Anisotropic three-photon Rabi model with a Kerr term: bounds on ⟨σz⟩

A doublet (σz = ±1, σ₊ = σ₋† = |↑⟩⟨↓|) couples to an untruncated oscillator a. In units of a's quantum,
H = a†a + 2.5σz + 0.05a†²a² + 0.05(a³σ₊ + a†³σ₋) + 0.1(a†³σ₊ + a³σ₋).
Enclose ⟨σz⟩ in the lowest of the states that H connects to |0,↑⟩ (no quanta).

Bounds are rounded outwards (lower ones down, upper ones up), and pivots are rounded down. Widths come from the printed numbers.

a³σ₋ annihilates |0,↑⟩, and a†³σ₋ and a†³σ₊ alternately generate |0,↑⟩, |3,↓⟩, |6,↑⟩, |9,↓⟩, |12,↑⟩, …. In this chain d(n) = ⟨n|H|n⟩ and β(n) = ⟨n−1|H|n⟩², counting sites from 0.
|6j,↑⟩: d(2j) = 6j + 2.5 + 0.05(6j)(6j−1) = 1.8j² + 5.7j + 2.5, β(2j) = 0.01(6j)(6j−1)(6j−2).
|6j+3,↓⟩: d(2j+1) = (6j+3) − 2.5 + 0.05(6j+3)(6j+2) = 1.8j² + 7.5j + 0.8, β(2j+1) = 0.0025(6j+3)(6j+2)(6j+1).
Thus d = 2.5, 0.8, 10, 10.1, 21.1, 23, 35.8, 39.5, … and β = 0, 0.015, 1.2, 1.26, 13.2, 6.825, 48.96, 19.95, ….

The lowest state is a trial state for H + εσz, whose lowest level therefore obeys E(ε) ≤ E(0) + ε⟨σz⟩. So E(0) is needed from above, and E(±ε) from below. The state ψ = (13, −200, 24, −3, 1) has Σψ² = 40755 and Σdψ² = 422.5 + 32000 + 5760 + 90.9 + 21.1 = 38294.5, and the links subtract 2(2600√0.015 + 4800√1.2 + 72√1.26 + 3√13.2) ≥ 11336.5, so ⟨H⟩ ≤ (38294.5 − 11336.5)/40755 ≤ 0.6615. Its own value of σz, (169 − 40000 + 576 − 9 + 1)/40755 ≈ −0.963, is no bound.

For ε = 0.05, d(2j) = 1.8j² + 5.7j + 2.55 and d(2j+1) = 1.8j² + 7.5j + 0.75. For any weight q > 0, a link can lower the energy by at most qψ(n)² + (β/q)ψ(n−1)², by a completed square. So H ≥ diag R, with R(n) = d(n) − q(n) − β(n+1)/q(n+1) and q(0) = 0. The weights q(2j) = 0.05(6j)(6j−1) and q(2j+1) = 0.05(6j+3)(6j+2) give
R(2j) = 1.8j² + 5.7j + 2.55 − 0.05(6j)(6j−1) − 0.05(6j+1) = 5.7j + 2.5,
R(2j+1) = 1.8j² + 7.5j + 0.75 − 0.05(6j+3)(6j+2) − 0.2(6j+4) = 4.8j − 0.35.
Beyond site 4, R(n) ≥ R(5) = 9.25 ≥ x = 0.613, so there the pivots of H − x, eliminated inwards by p(n) = d(n) − x − β(n+1)/p(n+1), are at least q(n). From q(5) = 10.5, rounding down:
p(4): 20.537 − 6.825/10.5 → 19.887
p(3): 9.437 − 13.2/19.887 → 8.7732
p(2): 9.437 − 1.26/8.7732 → 9.2933
p(1): 0.137 − 1.2/9.2933 → 0.0078
p(0): 1.937 − 0.015/0.0078 → 0.0139
All are positive, so E(0.05) ≥ 0.613.

For ε = −0.05, d(2j) = 1.8j² + 5.7j + 2.45 and d(2j+1) = 1.8j² + 7.5j + 0.85. The same q gives R(2j) = 5.7j + 2.4 and R(2j+1) = 4.8j − 0.25. Beyond site 4, R(n) ≥ R(5) = 9.35 ≥ x = 0.7093, and from q(5) = 10.5:
p(4): 20.3407 − 6.825/10.5 → 19.6907
p(3): 9.4407 − 13.2/19.6907 → 8.7703
p(2): 9.2407 − 1.26/8.7703 → 9.097
p(1): 0.1407 − 1.2/9.097 → 0.0087
p(0): 1.7407 − 0.015/0.0087 → 0.0165
So E(−0.05) ≥ 0.7093.

Hence ⟨σz⟩ ≥ (0.613 − 0.6615)/0.05 = −0.97 and ⟨σz⟩ ≤ (0.6615 − 0.7093)/0.05 = −0.956. With more digits in the energies:
last site kept | ε | lower | upper | width/range of σz
2 | ±0.1 | −1.02 | −0.91 | 0.055
2 | ±0.01 | −1.46 | −0.47 | 0.50
2 | ±0.001 | −5.88 | 3.95 | 4.9
4 | ±0.1 | −0.9649 | −0.9617 | 0.0016
4 | ±0.01 | −0.9641 | −0.9627 | 7.0e-4
4 | ±0.001 | −0.9683 | −0.9585 | 0.0049
7 | ±0.1 | −0.9649 | −0.9617 | 0.0016
7 | ±0.01 | −0.96357 | −0.96326 | 1.6e-4
7 | ±0.001 | −0.963432 | −0.963400 | 1.6e-5

The curvature −E″(0) ≈ 0.030 adds about 0.030|ε| to the width at small ε, while errors in the energies are divided by |ε|. From the row with last site 7 and ε = ±0.001, −0.963432 ≤ ⟨σz⟩ ≤ −0.963400.